Ising model on the body-centred tetragonal lattice, with J₁, J₂ and h

The infinite body-centred tetragonal lattice consists of the integer points (x, y, z) with all three coordinates even or all odd, with metric R² = x² + y² + 3z². Each site has a spin σ = ±1, and H = Σ J σᵢσⱼ − Σ h σᵢ, counting each pair once, with couplings labelled by symmetry class.

class | R² | example | pairs per site
1 | 4 | (0,0,0) to (2,0,0) | 2
2 | 5 | (0,0,0) to (1,1,1) | 4

Bound the ground-state energy per site, E₀, for (J₁, J₂, h) = (1, 1, 5), (2, 1, 1) and (4, −3, 5).

With spatial averages M = ⟨σ⟩ and C = ⟨σᵢσⱼ⟩, the energy per site is E = 2J₁C₁ + 4J₂C₂ − hM. An inequality that holds in every state of a small cluster can be averaged over all the cluster's symmetry images. That makes it a linear constraint on these moments in any configuration, periodic or not. Below, a, b, c, … are the values on a cluster's sites, in order, and brackets give the classes of their pairs. Each step adds a constraint that the last optimum violates, and minimizes E again. The steps were picked from a wider search, with the final certificate known.

For (1, 1, 5), E = −5M + 2C₁ + 4C₂. Term by term, E ≥ −11 at the moments (M, C₁, C₂) = (1, −1, −1).
On the pair a (0,0,0), b (1,1,1) [in class 2], L₁ = ⟨(1−a)(1−b)⟩ = 1 − 2M + C₂ ≥ 0. It was −2 at the last optimum; now linear programming gives E ≥ −6 at (0, −1, −1).
On the triangle a (0,0,0), b (2,0,0), c (1,1,1) [ab in class 1; ac, bc in 2], ⟨(a+b+c)²⟩ = 3 + 2C₁ + 4C₂ ≥ 1, as the sum is odd, so L₂ = 1 + C₁ + 2C₂ ≥ 0. It was −2; now E ≥ −9/2 at (1/2, −1, 0).
On (0,0,0), (2,0,0) [in class 1], L₃ = ⟨(1−a)(1−b)⟩ = 1 − 2M + C₁ ≥ 0. It was −1; now E ≥ −11/3 at (1/3, −1/3, −1/3).
On the tetrahedron a (0,0,0), b (2,0,0), c (1,−1,1), d (1,1,1) [ab, cd in 1; ac, ad, bc, bd in 2], ⟨(a+b+c+d−1)²⟩ = 5 − 8M + 4C₁ + 8C₂ ≥ 1, so L₄ = 1 − 2M + C₁ + 2C₂ ≥ 0. It was −2/3; now E ≥ −5/2 at (1/2, 0, 0).
The certificate is E + 5/2 = (1/2)L₁ + (1/4)L₃ + (7/4)L₄, in which no term is negative. From above, a search of periodic cells suggests σ = −1 only where x + y + z ≡ 0 mod 4 (4-site cell). Per cell 4 of 8 and 8 of 16 pairs are antiparallel, which matches the optimum, so E₀ = −5/2.
Relative to the ordering energy (a uniformly random configuration’s energy minus this one’s), 5/2, the gap went 340%, 140%, 80%, 47%, 0, and dropping one constraint reopens it to 20% (L₁), 20% (L₃) or 47% (L₄). For general couplings the multipliers are (h − 4J₁)/2 on L₁, (4J₁ − 8J₂ + h)/4 on L₃ and (4J₁ + 8J₂ − h)/4 on L₄. Varying h alone, the proof holds for 4 ≤ h ≤ 12. Below 4 the structure is beaten by σ = −1 only where x − y ≡ 0 mod 4 (2-site cell), with moments (0, −1, 0). Above 12 it is beaten by σ = +1 everywhere, with moments (1, 1, 1).

For (2, 1, 1), E = −M + 4C₁ + 4C₂. With L₁ to L₄, E ≥ −4 at (0, −1, 0).
The certificate is E + 4 = (3/2)L₂ + (1/2)L₄ + 2(1 + C₁). Take σ = −1 only where x − y ≡ 0 mod 4 (2-site cell). Per cell 4 of 4 and 4 of 8 pairs are antiparallel, which matches the optimum, so E₀ = −4.
Relative to the ordering energy, 4, dropping one constraint reopens the gap to 75% (L₂). Dropping just L₄ costs nothing. The simpler choice of σ = +1 everywhere has moments (1, 1, 1), so the certificate's nonzero terms are L₂ = 4, L₄ = 2 and 1 + C₁ = 2, and it lies (3/2)·4 + (1/2)·2 + 2·2 = 11 above the lower bound.

For (4, −3, 5), E = −5M + 8C₁ − 12C₂. With L₁ to L₄, E ≥ −20 at (0, −1, 1).
On the sites of L₂, (a+b−c)² ≥ 1 gives L₅ = 1 + C₁ − 2C₂ ≥ 0. It was −2; now E ≥ −9 at (1, 1, 1).
The certificate is E + 9 = (5/2)L₃ + (11/2)L₅ + (1 − C₂). Take σ = +1 everywhere. Per cell 0 of 2 and 0 of 4 pairs are antiparallel, which matches the optimum, so E₀ = −9.
Relative to the ordering energy, 9, the gap went 122%, 0, and dropping one constraint reopens it to 11% (L₃) or 122% (L₅). As C₁ = 1 + L₅ − 2(1 − C₂), and C₁ ≤ 1 always, any configuration within ε of E₀ has 1 − 2ε ≤ C₁ ≤ 1.

The searches whose results were kept took 0.5 s.